Matching powers in a factorization for a sech-type well in three-dimensional hyperbolic space

(a) A particle in three-dimensional hyperbolic space of curvature −1 has H = −∇² + V with V = −(9/4) sech²r + (9/4) sech⁴r − (29/4) sech⁶r − sech¹⁰r (ħ²/2m = 1), where r is the distance from a fixed point. E₀ is its lowest energy. Choose the factorization so as to cancel as much of V as possible. Does it give E₀ exactly?
(b) As in (a), with V = −4 sech²r + (11/4) sech⁴r − (33/4) sech⁶r − sech¹⁰r.
(c) As in (a), with V = −9 sech²r + (15/4) sech⁴r − (41/4) sech⁶r − sech¹⁰r.

Bounds are rounded outwards (lower ones down, upper ones up). Percentages come from the rounded numbers as printed.

(a) The ground state has no node, so work among radial states. Here ∇²ψ = ψ″ + 2ψ′ coth r, with weight sinh²r. Put y = sech²r ∈ (0, 1], so that y′ = −2y tanh r, tanh²r = 1 − y and V = −9y/4 + 9y²/4 − 29y³/4 − y⁵.

For real W(r), integrating ‖ψ′ + Wψ‖² by parts gives H = A†A + U, with A = d/dr + W and U = V + div W − W², where div W = W′ + 2W coth r. As A†A ≥ 0, E₀ ≥ inf U, and a number lies under U if the difference can be written with no negative term. Take W = (k + by + ay²) tanh r, and cancel the coefficients in U of
  y⁵: a² − 1 = 0, take a = 1
  y⁴: 2ab − a² = 2b − 1 = 0, so b = 1/2
  y³: −2ab + 2ak + b² + 5a − 29/4 = 2k − 3 = 0, so k = 3/2

With W = (3/2 + y/2 + y²) tanh r,
  div W = 3 + 3y/2 − y²/2 + 5y³ and W² = 9/4 − 3y/4 + 7y²/4 − 9y³/4 − y⁵
  U = 3/4
is constant. A annihilates χ = exp(−∫W), and W → 3/2 as r → ∞, so χ is normalizable. So E₀ = 3/4 exactly.

For comparison: take ψ = (1 + 2y/3)φ with φ = (sech r)^(3/2), so that ψ′/φ = (−3/2 − 7y/3) tanh r. Averaging over the normalized φ², ⟨yⁿ⁺¹⟩/⟨yⁿ⟩ = (2n + 1)/(2(n + 2)), so ⟨y⟩ = 1/4, ⟨y²⟩ = 1/8, ⟨y³⟩ = 5/64, ⟨y⁴⟩ = 7/128, ⟨y⁵⟩ = 21/512, ⟨y⁶⟩ = 33/1024 and ⟨y⁷⟩ = 429/16384. Then
  norm = ⟨1 + 4y/3 + 4y²/9⟩ = 1 + 1/3 + 1/18 = 25/18
  kinetic = ⟨9/4 + 19y/4 − 14y²/9 − 49y³/9⟩ = 9/4 + 19/16 − 7/36 − 245/576 = 541/192
  potential = ⟨−9y/4 − 3y²/4 − 21y³/4 − 26y⁴/3 − 38y⁵/9 − 4y⁶/3 − 4y⁷/9⟩ = −9/16 − 3/32 − 105/256 − 91/192 − 133/768 − 11/256 − 143/12288 = −21727/12288
and E₀ ≤ (541/192 − 21727/12288)/(25/18) = 38691/51200 < 0.7557. That is too high by 2.3% of the binding energy (0.250 below the continuum at 1).

(b) Put y = sech²r ∈ (0, 1], so that y′ = −2y tanh r, tanh²r = 1 − y and V = −4y + 11y²/4 − 33y³/4 − y⁵.

Take W = (k + by + ay²) tanh r, and cancel the coefficients in U of
  y⁵: a² − 1 = 0, take a = 1
  y⁴: 2ab − a² = 2b − 1 = 0, so b = 1/2
  y³: −2ab + 2ak + b² + 5a − 33/4 = 2k − 4 = 0, so k = 2

With W = (2 + y/2 + y²) tanh r,
  div W = 4 + 2y − y²/2 + 5y³ and W² = 4 − 2y + 9y²/4 − 13y³/4 − y⁵
  U = 0
is constant. A annihilates χ = exp(−∫W), and W → 2 as r → ∞, so χ is normalizable. So E₀ = 0 exactly.

For comparison: take ψ = (1 + 3y/4)φ with φ = sech²r, so that ψ′/φ = (−2 − 3y) tanh r. Averaging over the normalized φ², ⟨yⁿ⁺¹⟩/⟨yⁿ⟩ = 2(n + 1)/(2n + 5), so ⟨y⟩ = 2/5, ⟨y²⟩ = 8/35, ⟨y³⟩ = 16/105, ⟨y⁴⟩ = 128/1155, ⟨y⁵⟩ = 256/3003, ⟨y⁶⟩ = 1024/15015 and ⟨y⁷⟩ = 2048/36465. Then
  norm = ⟨1 + 3y/2 + 9y²/16⟩ = 1 + 3/5 + 9/70 = 121/70
  kinetic = ⟨4 + 8y − 3y² − 9y³⟩ = 4 + 16/5 − 24/35 − 48/35 = 36/7
  potential = ⟨−4y − 13y²/4 − 51y³/8 − 693y⁴/64 − 361y⁵/64 − 3y⁶/2 − 9y⁷/16⟩ = −8/5 − 26/35 − 34/35 − 6/5 − 1444/3003 − 512/5005 − 384/12155 = −37406/7293
and E₀ ≤ (36/7 − 37406/7293)/(121/70) = 7060/882453 < 0.00801. That is too high by 0.80% of the binding energy (1.00 below the continuum at 1).

(c) Put y = sech²r ∈ (0, 1], so that y′ = −2y tanh r, tanh²r = 1 − y and V = −9y + 15y²/4 − 41y³/4 − y⁵.

Take W = (k + by + ay²) tanh r, and cancel the coefficients in U of
  y⁵: a² − 1 = 0, take a = 1
  y⁴: 2ab − a² = 2b − 1 = 0, so b = 1/2
  y³: −2ab + 2ak + b² + 5a − 41/4 = 2k − 6 = 0, so k = 3

With W = (3 + y/2 + y²) tanh r,
  div W = 6 + 3y − y²/2 + 5y³ and W² = 9 − 6y + 13y²/4 − 21y³/4 − y⁵
  U = −3
is constant. A annihilates χ = exp(−∫W), and W → 3 as r → ∞, so χ is normalizable. So E₀ = −3 exactly.

For comparison: take ψ = φ = (sech r)^(7/2), so that ψ′/φ = −(7/2) tanh r. Averaging over the normalized φ², ⟨yⁿ⁺¹⟩/⟨yⁿ⟩ = (2n + 5)/(2(n + 4)), so ⟨y⟩ = 5/8, ⟨y²⟩ = 7/16, ⟨y³⟩ = 21/64 and ⟨y⁵⟩ = 429/2048. Then
  kinetic = ⟨49/4 − 49y/4⟩ = 49/4 − 245/32 = 147/32
  potential = ⟨−9y + 15y²/4 − 41y³/4 − y⁵⟩ = −45/8 + 105/64 − 861/256 − 429/2048 = −15477/2048
and E₀ ≤ 147/32 − 15477/2048 = −6069/2048 < −2.9633. That is too high by 0.92% of the binding energy (4.00 below the continuum at 1).